Bosons with frustrated hopping on the Cairo pentagonal lattice at filling 1/2

Each site of the infinite Cairo pentagonal lattice holds any number of bosons, n = b†b. An A site (1/3 of all) has 4 AB bonds, and a B site has 2 AB bonds and 1 BB bond.
H = Σ_AB K_ij + Σ_BB K_ij + Σ u_i, with K_ij = b_i†b_j + h.c. and u = 10n(n − 1).
Bound e, the lowest energy per site at mean density ⟨n⟩ = 1/2.

Bounds and percentage ranges are rounded outwards (lower ends down, upper ends up). Gaps and other percentages come from the printed numbers.

Anderson's bound writes H as a sum of overlapping cluster Hamiltonians h, each at least its lowest level. Single bonds need no chemical potential here. Each h conserves N = Σ n, so small N can be diagonalized (levels at or near the minimum are rounded down, to certified floors). For the tail of large N, h is bounded by a sum of one-site floors, since ±K_ij ≤ n_i + n_j.
An AB bond, from A to B, has h = K₁₂ + ¼u₁ + (1/3)u₂. On |0, 2⟩, |1, 1⟩, |2, 0⟩ it is [20/3, √2, 0; √2, 0, √2; 0, √2, 5]. For N = 0…2 the lowest levels are 0, −1.0001, −0.629. For whole n the floor is 2.5n² − 3.5n ≥ 5n − 7 on A and (10/3)n² − (13/3)n ≥ 5n − 6 on B, so h ≥ 5N − 13, which is at least 2 from N = 3 on.
A BB bond has h = K₁₂ + (1/3)(u₁ + u₂). On |0, 2⟩, |1, 1⟩, |2, 0⟩ it is [20/3, √2, 0; √2, 0, √2; 0, √2, 20/3]. For N = 0…2 the lowest levels are 0, −1.0001, −0.554. For whole n the floor is (10/3)n² − (13/3)n ≥ 5n − 6 on each end, so h ≥ 5N − 12, which is at least 3 from N = 3 on.
So e ≥ 4/3 × (−1.0001) + 1/3 × (−1.0001) ≥ −1.667.

For the star of bonds around an A site, let h be 0.79u + 0.65n at the centre, plus the mean of 1.04u + 0.62n + 3K over its 4 AB neighbours. For N = 0…5 the lowest levels are 0, −1.118, −1.4818, −1.4828, −1.114, 0.114. For whole n the floor is 7.9n² − 10.25n ≥ 4.5n − 6.85 on the centre and 2.6n² − 3.195n ≥ 4.5n − 5.095 on each of 4 tips, so h ≥ 4.5N − 27.23, which is at least −0.23 from N = 6 on.
For the star of bonds around a B site, let h be 0.34u + 0.2n at the centre, plus the mean of 0.105u − 0.035n + 0.5K over its 2 AB neighbours, plus 0.14u + 0.07n + 0.5K for its BB neighbour. For N = 0…5 the lowest levels are 0, −0.499, −0.6489, −0.647, −0.293, 0.628. For whole n the floor is 3.4n² − 4.2n ≥ 0.9n − 1.7 on the centre, 0.525n² − 0.7925n ≥ 0.9n − 1.285 on each of 2 tips and 1.4n² − 1.83n ≥ 0.9n − 1.33 on one tip, so h ≥ 0.9N − 5.6, which is at least −0.2 from N = 6 on.
The stars add up to H with u replaced by u + 0.58n, so e ≥ −0.29 + 1/3 × (−1.4828) + 2/3 × (−0.6489) ≥ −1.217.

Trial states bound e from above. The best Gutzwiller product of one-site states that was found has probabilities P(0), P(1), … ≈ 0.497, 0.498, 0.005, <0.001, … with |⟨b⟩| = 0.57 on A, and 0.508, 0.488, 0.004, <0.001, … with |⟨b⟩| = 0.56 on B; its phases are optimized over a 12-site cell. From its unrounded amplitudes, on-site energy 0.087 and hopping −0.81 give e ≤ −0.723. Products of clusters of 2 sites, holding 1/4 of the AB bonds and 1/2 of the BB bonds, give −0.749. Those of 4 sites, holding 3/8 of the AB bonds and 3/4 of the BB bonds, give −0.763.

In the table, a cluster's bonds first have equal weights within a class, each with its share of its ends. Then each u, n and bond gets its own weight. The chemical potential is optimized for every entry. Sectors up to the listed N (lower for a row's smaller clusters) are certified one by one. Gaps from the reweighted bounds to −0.763 are relative to T = 0.844, the size of the hopping energy in the cluster product.
clusters | sites | N ≤ | states in the largest sector | e ≥ (equal) | e ≥ (reweighted) | gap | seconds
bonds | 2, 2 | 24 | 25 | −1.667 | −1.667 | 107% | 0.4
pairs of adjacent bonds of one class + BB bonds | 3, 3, 2 | 5 | 21 | −1.385 | −1.363 | 71% | 0.4
stars | 5, 4 | 8 | 495 | −1.221 | −1.217 | 54% | 0.9
pentagons | 5 | 8 | 495 | −0.973 | −0.969 | 24% | 0.5

Once averaged over the lattice's symmetries, a state has the same ⟨n⟩, ⟨u⟩ and ⟨K⟩ throughout each class, and reweighting exploits that. The optimum of the equally weighted pentagons has these uncertified averages:
part | averages | its best share of the class's u or K
α: 2 A sites of degree 2 | ⟨n⟩ = 0.67, ⟨u⟩ = 0.079 | 1.00
β: 2 B sites of degree 2 | ⟨n⟩ = 0.45, ⟨u⟩ = 0.079 | 0.61
γ: 1 B site of degree 2 | ⟨n⟩ = 0.34, ⟨u⟩ = 0.102 | 0.39
2 AB bonds α–β | ⟨K⟩ = −0.60 | 0.50
2 AB bonds α–γ | ⟨K⟩ = −0.65 | 0.50
1 BB bond β–β | ⟨K⟩ = −0.66 | 1.00
After reweighting, ⟨u⟩ = 0.102 on A sites, ⟨u⟩ = 0.074 on B sites, ⟨K⟩ = −0.65 on AB bonds and ⟨K⟩ = −0.56 on BB bonds. Leaving the weights of n, of u or of the bonds unoptimized gives −0.972, −0.970 or −0.970. With all weights free, also making equivalent sites agree on every P(n) up to n = 4 adds nothing visible. At the reweighted optimum (−0.969) the 5-site cluster has N = 2 and 3 with weights 0.45 and 0.55. Thus −0.969 ≤ e ≤ −0.763, and the Gutzwiller bound is too high by 4.7% to 30% of T.

With the hopping scaled by s, using reweighted pentagons:
s | e ≥ | Gutzwiller e ≤ | its largest |⟨b⟩|
1/4 | −0.225 | −0.164 | 0.52
1/2 | −0.462 | −0.340 | 0.54
3/4 | −0.711 | −0.526 | 0.55
5/4 | −1.236 | −0.931 | 0.59
3/2 | −1.511 | −1.149 | 0.60
2 | −2.081 | −1.612 | 0.63
As e is concave in s, the true hopping energy at s = 1 is at least (−2.081 + 0.763)/1 = −1.318 and at most (−0.763 + 0.225)/0.75 < −0.717.